Pairing of 12 active neutrons in the orbits above ⁹⁰Zr: quasi-spin bounds

Above a frozen core, the model keeps four levels (d5/2, s1/2, d3/2, g7/2) at ε = 0, 1.2, 2, 2.2 MeV, with room for 3, 1, 2, 4 time-reversed pairs. Of the 12 neutrons, two in g7/2 stay unpaired (seniority 2), and their fixed energy 4.4 is left out. With p_j pairs in level j, and S₊ = Σ S_j₊ creating a pair in any state,
H = 2.4 p₂ + 4 p₃ + 4.4 p₄ − G S₊S₋, G = 1.5 MeV.
Bound the lowest energy E in this sector.

Bounds are rounded outwards (lower ones down, upper ones up), and the terms that go into them to the safe side. Gaps come from the printed numbers, unless stated otherwise.

Blocking leaves Ω = 3, 1, 2, 2 places for 5 pairs. The levels are quasi-spins 3/2, 1/2, 1, 1, with S_j₊S_j₋ = p_j(Ω_j − p_j + 1). The Fermi sea p = (3, 1, 1, 0) gives E ≤ 6.4 − 1.5·(3·1 + 1·1 + 1·2) = −2.6. The total quasi-spin is ≤ 4, so its Casimir gives S₊S₋ ≤ 5·4 = 20 and E ≥ 6.4 − 1.5·20 = −23.6. The state φ that attains 20 fills each level to 5/8, and has energy (5/8)·19.2 − 30 ≤ −18.00.

Pair vibrations (RPA). Close the lowest two levels, with four pairs and energy 2.4. Let b = S_j₋/√Ω_j above and S_j₊/√Ω_j below. Then b†b is at most the number of excitations and [b, b†] ≤ 1, so Bogoliubov's sum of squares for true bosons, if stable, still bounds H from below. Give the bosons the coupling 0.15, and bound the other 1.35 of G by the Casimir. The modes solve
3/z + 1/(z − 2.4) + 2/(4 − z) + 2/(4.4 − z) = 1/0.15.
At z = 3.293 the left side is at most 0.9111 + 1.1199 + 2.8289 + 1.8067 < 1/0.15, so this chemical potential is stable, and the roots below that are ≤ 0.492 and 2.766. Their shifts from the closed levels give the zero-point energy, and the extra pair counts at the chemical potential, so E ≥ 2.4 + 3.293 − (0.492 − 0) − (2.766 − 2.4) − 1.35·20 ≥ −22.17.

Schur complement. The state φ draws 5 of 8 places without replacement, so its energy variance is (5·3/7)·[76.48/8 − (19.2/8)²] ≤ 8.143. Orthogonal to φ the quasi-spin is ≤ 3, so S₊S₋ ≤ 4·3 and H ≥ 6.4 − 1.5·12 = −11.6. The lower root of (−18 − E)(−11.6 − E) = 8.143 gives E ≥ −19.088.

Barta. No off-diagonal element of H is positive, so E is at least the least local energy Hψ/ψ of any ψ > 0. With the amplitude Π x_j^p_j on each placement of the 5 pairs, Hψ/ψ = Σ 2ε_j p_j − G[5 + (Σ p_j/x_j)(Σ (Ω_j − p_j) x_j)]. For x = 1, 0.843, 0.727, 0.701, the five lowest of the 14 fillings p and the highest are
(3, 0, 0, 2): 8.8 − 1.5·(5 + 5.8531·2.297) ≥ −18.867
(3, 0, 2, 0): 8 − 1.5·(5 + 5.7511·2.245) ≥ −18.867
(3, 0, 1, 1): 8.4 − 1.5·(5 + 5.8021·2.271) ≥ −18.865
(1, 0, 2, 2): 16.8 − 1.5·(5 + 6.6041·2.843) ≥ −18.864
(3, 1, 1, 0): 6.4 − 1.5·(5 + 5.5618·2.129) ≥ −18.862
(1, 1, 2, 1): 14.8 − 1.5·(5 + 6.36381·2.701) ≥ −18.483
So E ≥ −18.867.

Two-level pieces. Write H as a sum of three pieces, each with one step of the spectrum and a share of G, so that E is at least the sum of their minima. With q pairs above level k, a piece is tridiagonal in q, for two quasi-spins that Perron–Frobenius makes maximal.
k | piece | quasi-spins | q | lowest ≥
1 | 2.4 q − 0.795 S₊S₋ | 3/2, 5/2 | 2 to 5 | −8.838
2 | 1.6 q − 0.57 S₊S₋ | 2, 2 | 1 to 4 | −7.701
3 | 0.4 q − 0.135 S₊S₋ | 3, 1 | 0 to 2 | −2.263
Piece 1 has diagonal (−3.945, −3.135, 0.855, 8.025) and off-diagonal −0.795·(√27, √32, √15). Shifted by 8.838, its pivots are 4.89, 2.22, 0.564, 0.052 > 0.
Piece 2 has diagonal (−2.96, −3.64, −2.04, 1.84) and off-diagonal −0.57·(√24, 6, √24). Shifted by 7.701, its pivots are 4.74, 2.42, 0.820, 0.036 > 0.
Piece 3 has diagonal (−1.35, −1.49, −1.09) and off-diagonal −0.135·(√20, √24). Shifted by 2.263, its pivots are 0.913, 0.374, 0.0028 > 0.
Summing all three, E ≥ −18.802.

The projected BCS state (S₁₊ + 0.82 S₂₊ + 0.72 S₃₊ + 0.69 S₄₊)⁵|blocked⟩/5! has a squared norm of about 8.50, the t⁵ coefficient of (1 + t)³ (1 + 0.6724 t) (1 + 0.5184 t)² (1 + 0.4761 t)². It has ⟨p⟩ ≈ 2.18, 0.631, 1.12, 1.07 and, from unrounded values, Σ 2ε_j⟨p_j⟩ ≤ 10.68138 and ⟨S₊S₋⟩ ≥ 19.563871, so E ≤ 10.68138 − 1.5·19.563871 ≤ −18.6644. Barta's least and greatest local energies Hψ/ψ for a converged ψ > 0 (14 components, 10 ms) give −18.6652 ≤ E ≤ −18.6651, with ⟨p⟩ ≈ 2.18, 0.633, 1.11, 1.07. That upper bound is a gain of 16.0651 MeV on the sea, of which this projected state misses 0.0044%.

The column G = 1.5 gives the gap from each lower bound above to −18.6651, as a share of that gain. The other two use their own gains, and retuned, unrounded bounds.
method | G = 0.375 | G = 1.5 | G = 6 | time
Casimir | 166% | 31% | 6.9% | <1 ms
bosons | 93% | 22% | 5.1% | 80 ms
Schur | 107% | 2.6% | 0.028% | <1 ms
Barta | 15% | 1.3% | 0.075% | 20 ms
two-level pieces | 19% | 0.85% | 0.043% | 30 ms